Effective mass along ∇x from the ground state's density, in a hexagonal lattice with plane group p31m

In the infinite continuum, H = −∇² + (∇²√ρ)/√ρ has ground state √ρ, where

ρ = 1 − 0.15 C₁ − 0.15 C₂
C₁ = cos x + cos y + cos(x − y)
C₂ = sin(3x − 2y) + sin(3x − y) − sin(2x − 3y) − sin(2x + y) − sin(x − 3y) − sin(x + 2y)

The coordinates are the phases of the reciprocal basis vectors, in which ∇² = ∂x² + ∂x∂y + ∂y². For small k along ∇x the lowest band is φ|k|². Bound φ = m/m*, which is also a mean-field condensate's superfluid fraction at this density.

Bounds are rounded outwards (lower ones down, upper ones up). Percentages come from the printed numbers.

For periodic u, the state √ρ exp(iκ(x + u)) has energy κ²J, where J = ⟨ρ|∇(x + u)|²⟩ is a mean over the cell. The best u is exact to order κ², so φ = min J. Subdividing the cell proves 0.11 ≤ ρ ≤ 1.53, so φ ≥ 0.11. By Cauchy–Schwarz, any conserved current also gives a lower bound. A uniform one gives φ ≥ 1/⟨1/ρ⟩ ≥ 0.81. At fixed x, ρ averages to 1 − 0.15 cos x, so the best u(x) gives the harmonic mean of that, φ ≤ 0.989.

Any u has a residual r = ∇·ρ∇(x + u), and correcting it would lower J by exactly ⟨r (−∇·ρ∇)⁻¹ r⟩. Replacing ρ there by its extremes puts the minimum between J − R/0.11 and J − R/1.53, where R = ⟨r (−∇²)⁻¹ r⟩. These 29 waves are needed, with −∇²f = tf:

wave | t | mean square
f₁ = sin x | 1 | 1/2
f₂ = sin y + sin(x − y) | 1 | 1
f₃ = cos(3x − y) − cos(2x + y) | 7 | 1
f₄ = cos(3x − 2y) − cos(x + 2y) | 7 | 1
f₅ = cos(2x − 3y) − cos(x − 3y) | 7 | 1
f₆ = cos(2x − y) − cos(x + y) | 3 | 1
f₇ = sin(2x − y) + sin(x + y) | 3 | 1
f₈ = sin 2x | 4 | 1/2
f₉ = cos 2y − cos(2x − 2y) | 4 | 1
f₁₀ = sin 2y + sin(2x − 2y) | 4 | 1
f₁₁ = sin(3x − y) + sin(2x + y) | 7 | 1
f₁₂ = sin(3x − 2y) + sin(x + 2y) | 7 | 1
f₁₃ = sin(2x − 3y) − sin(x − 3y) | 7 | 1
f₁₄ = cos 3y − cos(3x − 3y) | 9 | 1
f₁₅ = cos(4x − 2y) − cos(2x + 2y) | 12 | 1
f₁₆ = sin(4x − 2y) + sin(2x + 2y) | 12 | 1
f₁₇ = cos(4x − y) − cos(3x + y) | 13 | 1
f₁₈ = cos(4x − 3y) − cos(x + 3y) | 13 | 1
f₁₉ = cos(3x − 4y) − cos(x − 4y) | 13 | 1
f₂₀ = sin 4x | 16 | 1/2
f₂₁ = sin 4y + sin(4x − 4y) | 16 | 1
f₂₂ = sin(5x − y) + sin(4x + y) | 21 | 1
f₂₃ = sin(5x − 4y) + sin(x + 4y) | 21 | 1
f₂₄ = sin(4x − 5y) − sin(x − 5y) | 21 | 1
f₂₅ = sin 5x | 25 | 1/2
f₂₆ = sin 5y + sin(5x − 5y) | 25 | 1
f₂₇ = sin(6x − 3y) + sin(3x + 3y) | 27 | 1
f₂₈ = sin(6x − 2y) + sin(4x + 2y) | 28 | 1
f₂₉ = sin(6x − 4y) + sin(2x + 4y) | 28 | 1

∇x·∇C₁ = −f₁ − 0.5 f₂ and ∇x·∇C₂ = 2.5 f₃ + 2 f₄ − 0.5 f₅. So u = 0 has r = 0.15 f₁ + 0.075 f₂ − 0.375 f₃ − 0.3 f₄ + 0.075 f₅ and R = 0.15²×(1/2)/1 + 0.075²×1/1 + 0.375²×1/7 + 0.3²×1/7 + 0.075²×1/7 ≈ 0.05063, giving 0.539 ≤ φ ≤ 0.967, which gains nothing from below. Next vary u in f₁, f₂, f₃ and f₄.

−∇·(C₁∇f₁) = (1/4) f₂ + (3/4) f₇ + f₈
−∇·(C₂∇f₁) = (1/4) f₅ − (3/4) f₆ + (1/2) f₉ − (3/4) f₁₄ − (3/2) f₁₅ − (7/4) f₁₇
−∇·(C₁∇f₂) = (1/2) f₁ − (1/4) f₂ + (3/4) f₇ + f₁₀
−∇·(C₂∇f₂) = −(1/4) f₃ + (1/4) f₄ − (3/4) f₆ + (1/2) f₉ − (3/4) f₁₄ − (3/2) f₁₅ − (7/4) f₁₈ + (7/4) f₁₉
−∇·(C₁∇f₃) = (13/4) f₄ + (9/4) f₆ + (9/2) f₁₅ + (19/4) f₁₇
−∇·(C₂∇f₃) = −(1/4) f₂ + (7/4) f₁₂ + (7/4) f₁₃ + 3 f₁₆ − 4 f₂₁ − (21/4) f₂₂ − (21/4) f₂₃ − (25/2) f₂₅ + (27/4) f₂₇ + 7 f₂₈
−∇·(C₁∇f₄) = (13/4) f₃ + (9/4) f₆ − (5/2) f₉ − (15/4) f₁₄ + (9/2) f₁₅ + (19/4) f₁₈
−∇·(C₂∇f₄) = (1/4) f₂ + (3/4) f₇ + (7/4) f₁₁ − (7/4) f₁₃ − 8 f₂₀ − (21/4) f₂₂ − (21/4) f₂₄ − (25/4) f₂₆ + (27/4) f₂₇ + 7 f₂₉

With coefficients c₁, c₂, c₃ and c₄, J = 1 − 0.15 c₁ − 0.15 c₂ + 0.75 c₃ + 0.6 c₄ + 0.5 c₁² − 0.075 c₁c₂ + 1.0375 c₂² + 0.075 c₂c₃ − 0.075 c₂c₄ + 7 c₃² − 0.975 c₃c₄ + 7 c₄². Near its minimum, u = 0.16 f₁ + 0.08 f₂ − 0.06 f₃ − 0.05 f₄ has J ≈ 0.9472 and
r = −0.004 f₁ − 0.001625 f₂ + 0.017625 f₃ + 0.02375 f₄ + 0.081 f₅ − 0.064125 f₆ + 0.021375 f₇ + 0.024 f₈ + 0.03675 f₉ + 0.012 f₁₀ − 0.013125 f₁₁ − 0.01575 f₁₂ − 0.002625 f₁₃ + 0.001125 f₁₄ − 0.12825 f₁₅ − 0.027 f₁₆ − 0.08475 f₁₇ − 0.056625 f₁₈ + 0.021 f₁₉ + 0.06 f₂₀ + 0.036 f₂₁ + 0.086625 f₂₂ + 0.04725 f₂₃ + 0.039375 f₂₄ + 0.1125 f₂₅ + 0.046875 f₂₆ − 0.111375 f₂₇ − 0.063 f₂₈ − 0.0525 f₂₉.
Then R ≈ 0.00714 (its largest parts being 19% from f₁₅, 19% from f₆ and 13% from f₅), so 0.882 ≤ φ ≤ 0.943. The best u has the symmetry of ∇x·∇ρ, and all such waves up to a cutoff give:

symmetrized waves in u | J ≤ | φ ≥ | φ ≤ | width/(1 − φ) | time
14 with t ≤ 7 | 0.945 | 0.905 | 0.942 | 59% | 1 ms
34 with t ≤ 19 | 0.941 | 0.920 | 0.940 | 32% | 1 ms
78 with t ≤ 43 | 0.9377 | 0.9351 | 0.9375 | 3.8% | 1 ms
175 with t ≤ 97 | 0.93719 | 0.93693 | 0.93717 | 0.38% | 7 ms
376 with t ≤ 211 | 0.937129 | 0.937116 | 0.937128 | 0.019% | 13 ms

So 1.067090 ≤ m*/m ≤ 1.067104. Second order in ρ − 1 gives 1 − 0.05063, which is provably too high, by about 19% of 1 − φ.

Changing the modulation gives:

ρ | second order | certified φ
1 − 0.075 C₁ − 0.075 C₂ | 0.9873 | [0.9865, 0.9866]
1 + 0.075 C₁ + 0.075 C₂ | 0.9873 | [0.9874, 0.9875]
1 − 0.15 C₂ | 0.9663 | [0.9644, 0.9645]
1 − 0.15 C₁ | 0.9831 | [0.9820, 0.9821]